Critical couplings of two, three and many bosons with the attraction e^(−r) + r²e^(−2r)

In the 3D continuum (ħ = 1), N bosons have H = Σ pᵢ²/2 − gΣ v(rᵢⱼ), with v = e^(−r) + r²e^(−2r). Let g(N) be the infimum of the g at which H takes negative values. Bound g(3), and compare with g(2).

Final and intermediate bounds are rounded outwards (lower ones down, upper ones up), with the terms of ⟨v⟩ rounded down and the closing ranges of g inwards. Gaps come from the printed bounds.

1. Reduction to a pair. Since Σ pᵢ² ≥ Σ (pᵢ − pⱼ)²/N, H is at least 2/N of a sum of two-body Hamiltonians with coupling Ng/2. So g(N) ≥ 2g(2)/N. As v ≥ 0, by Birman and Schwinger 1/g(2) is the largest eigenvalue of the s-wave kernel K = √v(r)·min(r, r′)·√v(r′) on r > 0. No eigenvalue is negative, so the largest lies between tr K²/tr K and √(tr K²) ≤ tr K.

2. The trace. tr K = ∫rv dr = 1 + 3/8 = 11/8, so g(2) ≥ 0.7272 and g(3) ≥ 2·0.7272/3 ≥ 0.484.

3. The trace of the square. tr K² = 2∫vI dr, where I = ∫₀ʳ s²v ds = 11/4 − (2 + 2r + r²)e^(−r) − (3/4 + 3r/2 + 3r²/2 + r³ + r⁴/2)e^(−2r). Collecting equal exponents, tr K² = 2(11/4 − 17/16 − 113/108 − 297/2048) = 27437/27648. So 1.003 ≤ 1/√(tr K²) ≤ g(2) ≤ tr K/tr K² ≤ 1.386, and g(3) ≥ 2·1.003/3 = 1003/1500 ≥ 0.668.

4. Three bosons. In exp(−0.2(r₁₂ + r₁₃ + r₂₃)), integrating out the third particle gives r₁₂ the density (64r²/875 + 128r³/4375 + 256r⁴/65625)e^(−0.8r), so ⟨v⟩ ≥ 0.025083 + 0.016722 + 0.004954 + 0.010199 + 0.007285 + 0.002081 = 0.066324. By parts, the kinetic energy for each pair is 0.2⟨1/r⟩ = 2/35, and ⟨H⟩ < 0 once g⟨v⟩ exceeds it. So g(3) ≤ (2/35)/0.066324 ≤ 0.862.

5. Many bosons. With all in e^(−r/2), r₁₂ has the density (r²/16 + r³/16 + r⁴/48)e^(−r), so ⟨v⟩ ≥ 0.015625 + 0.023437 + 0.015625 + 0.006172 + 0.010288 + 0.006858 = 0.078005. The relative kinetic energy is (1/8)(N − 1), against gN(N − 1)⟨v⟩/2. So N·g(N) ≤ (1/4)/0.078005 ≤ 3.205, while step 1 gives N·g(N) ≥ 2.006.

Result: 0.668 ≤ g(3) ≤ 0.862. Relative to the lower bound on g(2), 1.003, the gaps are 37.7% (trace) and 19.3% (trace of the square). For 0.862 < g < 1.003, three bind and two don't. For 0.641 < g < 0.668, five have negative energy and three don't. Numerically g(2) ≈ 1.022 (uncertified).

Second case. N bosons have H = Σ pᵢ²/2 − gΣ v(rᵢⱼ), with v = e^(−r) + 4r²e^(−2r).

1. Reduction to a pair. As in the last case.

2. The trace. tr K = ∫rv dr = 1 + 3/2 = 5/2, so g(2) ≥ 0.4 and g(3) ≥ 2·0.4/3 = 4/15 ≥ 0.2666.

3. The trace of the square. tr K² = 2∫vI dr, where I = ∫₀ʳ s²v ds = 5 − (2 + 2r + r²)e^(−r) − (3 + 6r + 6r² + 4r³ + 2r⁴)e^(−2r). Collecting equal exponents, tr K² = 2(5 + 13/4 − 113/27 − 297/128) = 6029/1728. So 0.5353 ≤ 1/√(tr K²) ≤ g(2) ≤ tr K/tr K² ≤ 0.7166, and g(3) ≥ 2·0.5353/3 ≥ 0.3568.

4. Three bosons. In exp(−0.2(r₁₂ + r₁₃ + r₂₃)), integrating out the third particle gives r₁₂ the density (64r²/875 + 128r³/4375 + 256r⁴/65625)e^(−0.8r), so ⟨v⟩ ≥ 0.02508 + 0.01672 + 0.00495 + 0.04079 + 0.02914 + 0.00832 = 0.125. By parts, the kinetic energy for each pair is 0.2⟨1/r⟩ = 2/35, and ⟨H⟩ < 0 once g⟨v⟩ exceeds it. So g(3) ≤ (2/35)/0.125 = 16/35 ≤ 0.4572.

5. Many bosons. With all in e^(−r/2), r₁₂ has the density (r²/16 + r³/16 + r⁴/48)e^(−r), so ⟨v⟩ ≥ 0.01562 + 0.02343 + 0.01562 + 0.02469 + 0.04115 + 0.02743 = 0.14794. The relative kinetic energy is (1/8)(N − 1), against gN(N − 1)⟨v⟩/2. So N·g(N) ≤ (1/4)/0.14794 ≤ 1.690, while step 1 gives N·g(N) ≥ 1.0706.

Result: 0.3568 ≤ g(3) ≤ 0.4572. Relative to the lower bound on g(2), 0.5353, the gaps are 35.6% (trace) and 18.8% (trace of the square). For 0.4572 < g < 0.5353, three bind and two don't. For 0.338 < g < 0.3568, five have negative energy and three don't. Numerically g(2) ≈ 0.5433 (uncertified).

Third case. N bosons have H = Σ pᵢ²/2 − gΣ v(rᵢⱼ), with v = e^(−r) + 12r²e^(−2r).

1. Reduction to a pair. As in the last case.

2. The trace. tr K = ∫rv dr = 1 + 9/2 = 11/2, so g(2) ≥ 0.1818 and g(3) ≥ 2·0.1818/3 = 0.1212.

3. The trace of the square. tr K² = 2∫vI dr, where I = ∫₀ʳ s²v ds = 11 − (2 + 2r + r²)e^(−r) − (9 + 18r + 18r² + 12r³ + 6r⁴)e^(−2r). Collecting equal exponents, tr K² = 2(11 + 125/4 − 113/9 − 2673/128) = 10151/576. So 0.2382 ≤ 1/√(tr K²) ≤ g(2) ≤ tr K/tr K² ≤ 0.3121, and g(3) ≥ 2·0.2382/3 = 0.1588.

4. Three bosons. In exp(−0.2(r₁₂ + r₁₃ + r₂₃)), integrating out the third particle gives r₁₂ the density (64r²/875 + 128r³/4375 + 256r⁴/65625)e^(−0.8r), so ⟨v⟩ ≥ 0.02508 + 0.01672 + 0.00495 + 0.12239 + 0.08742 + 0.02497 = 0.28153. By parts, the kinetic energy for each pair is 0.2⟨1/r⟩ = 2/35, and ⟨H⟩ < 0 once g⟨v⟩ exceeds it. So g(3) ≤ (2/35)/0.28153 ≤ 0.2030.

5. Many bosons. With all in e^(−r/2), r₁₂ has the density (r²/16 + r³/16 + r⁴/48)e^(−r), so ⟨v⟩ ≥ 0.01562 + 0.02343 + 0.01562 + 0.07407 + 0.12345 + 0.08230 = 0.33449. The relative kinetic energy is (1/8)(N − 1), against gN(N − 1)⟨v⟩/2. So N·g(N) ≤ (1/4)/0.33449 ≤ 0.7475, while step 1 gives N·g(N) ≥ 0.4764.

Result: 0.1588 ≤ g(3) ≤ 0.2030. Relative to the lower bound on g(2), 0.2382, the gaps are 34.3% (trace) and 18.6% (trace of the square). For 0.2030 < g < 0.2382, three bind and two don't. For 0.1495 < g < 0.1588, five have negative energy and three don't. Numerically g(2) ≈ 0.2413 (uncertified).